Spectral gap of a quantum graph with 14 vertices and 21 wires

The wires are AB, AD, BC, DE, GJ, KN of length 1; AJ, BI, CD, DF, DJ, EG, FM, GI, HI, HK of length 2; AI, CF, EL, GH, GK of length 3. The Hamiltonian is −d²/dx², with ψ continuous and outgoing slopes that add up to zero at each vertex, so λ₁ = 0. Bound the gap λ₂. Which wire's length matters most?

Bounds are rounded outwards (lower ones down, upper ones up). Percentages and ratios come from the printed bounds.

Cutting EL, FM or KN disconnects the graph, so rearrangement compares it only with an interval of the same length 41 (Nicaise): λ₂ ≥ π²/1681 ≥ 0.00587.

From above, take ψ linear on each wire, with A = 2, B = 2, C = 5, D = 4, E = 2, F = 10, G = −3, H = −8, I = −3, J = 0, K = −10, L = 3, M = 12, N = −11.

wire | ℓ | ∫ψ′² | ∫ψ | ∫ψ²
AB | 1 | 0 | 2 | 4
AD | 1 | 4 | 3 | 28/3
AI | 3 | 25/3 | −3/2 | 7
AJ | 2 | 2 | 2 | 8/3
BC | 1 | 9 | 7/2 | 13
BI | 2 | 25/2 | −1 | 14/3
CD | 2 | 1/2 | 9 | 122/3
CF | 3 | 25/3 | 45/2 | 175
DE | 1 | 4 | 3 | 28/3
DF | 2 | 18 | 14 | 104
DJ | 2 | 8 | 4 | 32/3
EG | 2 | 25/2 | −1 | 14/3
EL | 3 | 1/3 | 15/2 | 19
FM | 2 | 2 | 22 | 728/3
GH | 3 | 25/3 | −33/2 | 97
GI | 2 | 0 | −6 | 18
GJ | 1 | 9 | −3/2 | 3
GK | 3 | 49/3 | −39/2 | 139
HI | 2 | 25/2 | −11 | 194/3
HK | 2 | 2 | −18 | 488/3
KN | 1 | 1 | −21/2 | 331/3
all | 41 | 416/3 | 6 | 3724/3

With its mean removed, λ₂ ≤ (416/3)/(3724/3 − 6²/41) = 533/4768 ≤ 0.1118.

On all such functions, ∫ψ′² − 0.108∫ψ² has the diagonal (2.581, 2.356, 1.617, 3.212, 1.617, 1.081, 2.271, 1.081, 1.509, 1.82, 1.617, 0.2253, 0.428, 0.964) and the off-diagonals −1.018 for ℓ = 1, −0.536 for ℓ = 2 and −0.3873 for ℓ = 3. Of its pivots 2.58, 1.95, 1.09, 2.22, 1.15, 0.536, 1.97, 1.01, −0.180, 13.4, 1.44, 0.162, 0.153, 0.025, one is negative, so these functions' gap exceeds 0.108. The rest of a general ψ vanishes at the vertices, adds its energy without a cross term, and costs at least π²/9. By Cauchy–Schwarz, 1/λ₂ ≤ 1/0.108 + 9/π², so λ₂ ≥ 0.09831. Dividing the wires into equal elements, the same two arguments give:

length | nodes | lower | upper | width/upper | time
1 | 34 | 0.1051 | 0.1063 | 1.1% | 3 ms
1/2 | 75 | 0.10530 | 0.10559 | 0.27% | 6 ms
1/4 | 157 | 0.105340 | 0.105412 | 0.068% | 20 ms
1/8 | 321 | 0.105350 | 0.105368 | 0.017% | 80 ms

On a wire of length ℓ, a solution of energy k² is fixed by its end values, which allows an exact count. The number of levels below k² is Σ⌊kℓ/π⌋ plus the number of negative Gaussian pivots of the vertex matrix with diagonal Σ cot kℓ and off-diagonals −1/sin kℓ.

Here every kℓ is below π, so only the pivots count.

k | pivots, A to N | count
0.32458 | 7.94, 6.02, 3.34, 6.82, 3.53, 1.60, 6.01, 3.07, −0.746, 32.8, 4.40, 0.473, 0.449, 3.9×10⁻⁵ | 1
0.32459 | 7.94, 6.02, 3.34, 6.82, 3.53, 1.60, 6.01, 3.07, −0.746, 32.7, 4.39, 0.473, 0.449, −0.00019 | 2

The count alone gives 0.1053521 ≤ λ₂ ≤ 0.1053587, and its lower bound is 18 times the first one.

Shortening a wire cannot lower λ₂. Here each in turn loses a length of 1/2.

wire | trial ψ at its vertices | new λ₂ ≥ | new λ₂ ≤ | change of midpoint
GK | −3, −10 | 0.10980 | 0.10981 | +4.2%
DF | 4, 10 | 0.11067 | 0.11068 | +5.0%
AI | 2, −3 | 0.10638 | 0.10639 | +0.98%
BI | 2, −3 | 0.10812 | 0.10813 | +2.6%
CF | 5, 10 | 0.10893 | 0.10894 | +3.4%
EG | 2, −3 | 0.10840 | 0.10841 | +2.9%
GH | −3, −8 | 0.10778 | 0.10779 | +2.3%
HI | −8, −3 | 0.10920 | 0.10921 | +3.7%
DJ | 4, 0 | 0.10718 | 0.10719 | +1.7%
BC | 2, 5 | 0.10887 | 0.10888 | +3.3%
GJ | −3, 0 | 0.10977 | 0.10978 | +4.2%
AD | 2, 4 | 0.10698 | 0.10699 | +1.5%
AJ | 2, 0 | 0.10590 | 0.10591 | +0.52%
DE | 4, 2 | 0.10666 | 0.10667 | +1.2%
FM | 10, 12 | 0.11044 | 0.11045 | +4.8%
HK | −8, −10 | 0.10948 | 0.10949 | +3.9%
CD | 5, 4 | 0.10633 | 0.10634 | +0.93%
EL | 2, 3 | 0.10567 | 0.10568 | +0.30%
KN | −10, −11 | 0.10973 | 0.10974 | +4.2%
AB | 2, 2 | 0.10562 | 0.10563 | +0.26%
GI | −3, −3 | 0.10583 | 0.10584 | +0.46%

Among these, the largest rise is 5.0%, for DF.